Gap of a frustration-free condensate with 3 modes

N bosons with annihilators a, b, c have the Hamiltonian H/N, where H = B₁†B₁ + B₂†B₂ + B₃†B₃ + B₄†B₄ and
B₁ = ab − bc
B₂ = ab − 2c²
B₃ = ac − c²
B₄ = b² − 4c²
Bound the least nonzero level Δ as N → ∞.

All bounds are rounded outwards (lower ones down, upper ones up). The percentage width comes from the printed bounds.

H is a sum of positive terms hᵢⱼ, one for each pair of particles. On monomials in the creation operators it acts by differentiation, and is an integer matrix. Two particles: H = [[2,0,0,−1,−4], [0,1,0,0,−2], [0,0,2,0,−8], [−1,0,0,1,0], [−2,−1,−8,0,42]] on ab,ac,b²,bc,c²; and H = 0 on any other pair. So a pair term has norm at most 43.771.

Upper bounds. A condensate φ on which every B vanishes has zero energy. Move one boson to an eigenvector of the weighted sum of ∇B∇Bᵀ/|φ|². That state is an eigenstate of H/N up to an error of order 1/√N, so each nonzero eigenvalue x is at least Δ. For example, by amplitudes a:b:c,
1:0:0 has [[0,0,0], [0,2,0], [0,0,1]], x(x − 1)(x − 2) = 0, so Δ ≤ 1.
1:2:1 has [[9,2,−13], [2,17,−36], [−13,−36,85]]/6, x(6x² − 111x + 149) = 0, so Δ ≤ 1.458.

Lower bounds. H² sums products of pair terms that coincide (≥ 0), share one particle (T) or are disjoint (R ≥ 0). If T + tR ≥ κH for n particles and some fixed t, averaging over the n-subsets of N particles gives T + tR(n − 3)/(N − 3) ≥ κH(N − 2)/(n − 2). For large N the left side is at most H², so Δ ≥ κ/(n − 2). For n = 3, κ is the least generalized eigenvalue away from the zero mode. On the class of connected states on which H acts:
a²b,a²c,ab²,abc,ac²,b³,b²c,bc²,c³: H = [[4,0,0,−1,−4,0,0,0,0], [0,2,0,0,−2,0,0,0,0], [0,0,6,0,−8,0,−2,−4,0], [−2,0,0,4,0,0,0,−4,−12], [−4,−2,−8,0,44,0,0,0,−6], [0,0,0,0,0,6,0,−8,0], [0,0,−2,0,0,0,4,0,−24], [0,0,−4,−2,0,−24,0,44,0], [0,0,0,−2,−2,0,−8,0,126]], T = [[8,0,0,−5,−16,0,0,4,36], [0,2,0,0,−6,0,0,0,12], [0,0,26,4,−48,0,−14,−24,96], [−10,0,8,32,20,48,64,−100,−1032], [−16,−6,−48,10,188,0,48,32,−762], [0,0,0,8,0,24,0,−48,0], [0,0,−14,32,48,0,140,4,−2064], [4,0,−24,−50,32,−144,4,310,12], [12,4,32,−172,−254,0,−688,4,10590]], κ = −1.127
That proves nothing.

Lower bounds on Δ as n grows. Knabe's version uses only the n-particle gap ε and the pair term's norm, and the other columns are κ/(n − 2):
n | largest matrix | gap ε of H ≥ | Knabe (ε − 43.771)/(n − 2) | t = 0 | t = 1 | t = 100 | seconds
3 | 9 | 1.731 | none | fails (≈ −1.1) | fails (≈ −1.1) | fails (≈ −1.1) | 0.01
4 | 14 | 2.735 | none | fails (≈ −0.18) | 0.135 | 0.922 | 0.02
5 | 20 | 3.648 | none | 0.119 | 0.527 | 0.977 | 0.02
7 | 35 | 5.585 | none | 0.367 | 0.840 | 0.9906 | 0.03
10 | 65 | 8.502 | none | 0.469 | 0.909 | 0.9945 | 0.04
15 | 135 | 13.34 | none | 0.525 | 0.926 | 0.9967 | 0.1
25 | 350 | 23.1 | none | 0.562 | 0.940 | 0.9981 | 0.8

So 0.9981 ≤ Δ ≤ 1, a width of 0.19% of the upper bound. A worst state (uncertified) at n = 25, t = 100 has mean composition 96:≈0:4%, against 100:0:0% for the best condensate above.